The spatial extent of 2-chloropyrrole from density matrices under an energy cap

2-Chloropyrrole, C₄H₄ClN, is the planar ring NH–C(Cl)–CH–CH–CH, numbered 1 to 5 in that order, with Cl6 on C2. The ring atoms lie on a circle in the yz plane, with z pointing from its centre to N1 and numbers increasing from +z towards +y, and outside bonds are radial. It has N1–C2 = 1.36, C2–C3 = 1.39, C3–C4 = 1.43, C4–C5 = 1.39, C5–N1 = 1.37, C2–Cl6 = 1.72, N–H = 1.01 and C–H = 1.09 Å. Ĥ is the Coulomb Hamiltonian of 8 π electrons (44 more are frozen) in 6 orbitals: π₁² π₂² π₃² π₄² of Hartree–Fock (RHF) in cc-pVDZ, and the 2 virtual π combinations closest to the STO-3G space. Its rounded integrals define a finite-basis problem, not the continuum one. Energies are in mEh, with totals counted from E(RHF) = −667.742 Eh. The Fock levels are π₁ −598 (42% on N1), π₂ −484 (80% on Cl6), π₃ −358 (35% on C4), π₄ −296 (34% on C5), π₅ 273 (32% on C2) and π₆ 352 (39% on C4). Percentages are uncertified weights of orbitals on atoms and, below, of vectors in excitations i → a of the RHF determinant (only the largest are listed).

ψ is the lowest of 105 ¹A′ states (in Cs), and A is the spatial extent, Σr² over the 8 active electrons, about the centre of nuclear charge (in a₀²). Operators are projected on these states. Enclose ⟨A⟩ in ψ by semidefinite programs over the 372 elements of the one- and two-electron density matrices, given the electron number N, the spin S and an upper bound U on the energy. Bounds are rounded outwards. Widths are taken from the printed bounds; other table entries, intermediate steps and diagnostics use unrounded values.

The one-electron matrix of A has the rounded eigenvalues 3.35, 7.63, 9.16, 17, 17.84, 18.49. Filling the unrounded ones from either end with 4 pairs gives A₋ = 74.2 ≤ A ≤ A₊ = 125. Shell by shell, RHF gives 2×8.922 (π₁) + 2×16.525 (π₂) + 2×12.444 (π₃) + 2×13.223 (π₄) ≈ 102.23. Every state has ⟨O†O⟩ ≥ 0 for O ~ aa (D), a†a† (Q) and a†a (G), and ⟨O†O + OO†⟩ ≥ 0 for aaa (T1) and a†aa (T2). For O ~ a†a that keep its spin and spatial symmetry, the eigenstate ψ also obeys 15 Brillouin equations ⟨[Ĥ, O]⟩ = 0 (B) and, being the lowest, stability, ⟨[O†, [Ĥ, O]]⟩ ≥ 0 (St). So ⟨A⟩ lies between the extremes of A over all density matrices that pass these tests and have ⟨Ĥ⟩ ≤ U; no gap is needed. With U = −47.19, from full CI, verified dual solutions give these intervals, whose widths are in units of 0.132, the distance from RHF's 102.230 to the uncertified true 102.098:
conditions | largest block | seconds | energy ≥ | ⟨A⟩ | width
D and occupations ≤ 2 | 21 | 0.30 | −1948 | [74.2, 125.0] | 380
DQ | 21 | 0.50 | −95 | [97.9, 106.2] | 63
DQG | 36 | 1.2 | −50.3 | [101.0, 103.2] | 17
DQG + B | 36 | 1.2 | −50.3 | [101.79, 102.42] | 4.8
DQG + T1 + T2 | 216 | 22 | −47.208 | [102.02, 102.18] | 1.2
DQG + T1 + T2 + B | 216 | 25 | −47.208 | [102.076, 102.120] | 0.33

B removes 71% of the DQG width. It cannot raise the energy bound, since the relaxed set is closed under orbital rotations. T1 and T2 take the distance from that bound to U from 3.11 to 0.018, for which a square-root law predicts a width of 2.2×√(0.018/3.11) ≈ 0.17; it is 0.16. Keeping occupations between 0 and 2, DQG + B gives [101.68, 102.52] without D, [101.0, 103.1] without Q and [100.4, 103.7] without G.

On states of this N and S, with the squares O†O sorted by O's spin, the DQG certificates read, with rounded multipliers, A − 101.0 ⪰ 0.169(U − Ĥ) + squares, whose mean in ψ includes 49% from singlet G, 22% from singlet Q and 11% from singlet D; and 103.2 − A ⪰ 0.168(U − Ĥ) + squares, whose mean in ψ includes 50% from singlet G, 23% from singlet Q and 11% from triplet G. DQG's extreme one-electron density matrices (uncertified) differ most in:
element | of A | at the minimum | in ψ | at the maximum
π₄–π₅ | 3.1 | −0.061 | −0.002 | 0.057
π₃–π₆ | 2.73 | −0.047 | 0.0002 | 0.049
π₂–π₅ | 2.48 | −0.034 | 0.009 | 0.053
π₃–π₅ | 1.31 | −0.034 | −0.009 | 0.019
The minimum has |⟨[Ĥ, O]⟩| = 68 for the rotation of π₄ into π₅, and a violated doublet T2 condition, led by a†(π₄) a(π₃) a(π₅). The maximum has |⟨[Ĥ, O]⟩| = 67 for the rotation of π₄ into π₅, and a violated doublet T2 condition, led by a†(π₄) a(π₃) a(π₅).

Looser caps give these intervals, beside the extremes over genuine states under the same cap:
cap U | all ¹A′ states (uncertified) | DQG | DQG + B | DQG + B + St
none | – | [74.2, 125.0] | [78.4, 119.5] | [87.8, 110.3]
0 (RHF) | [97.9, 106.2] | [97.8, 106.4] | [100.5, 103.7] | [100.5, 103.7]
−46.0 (CISD) | [101.5, 102.7] | [100.8, 103.4] | [101.73, 102.48] | [101.73, 102.48]
−47.19 (full CI) | [102.051, 102.144] | [101.0, 103.2] | [101.79, 102.42] | [101.79, 102.42]

Under the RHF and CISD caps, DQG + B gives a narrower interval than perfect knowledge of which density matrices belong to states would. With no cap, B and St leave 44% of DQG's interval, and B alone 81%. The RHF value, 102.2301, is first excluded by DQG + T1 + T2, and DQG + T1 + T2 + B proves that correlation in this space lowers ⟨A⟩ by 0.110 to 0.155 a₀².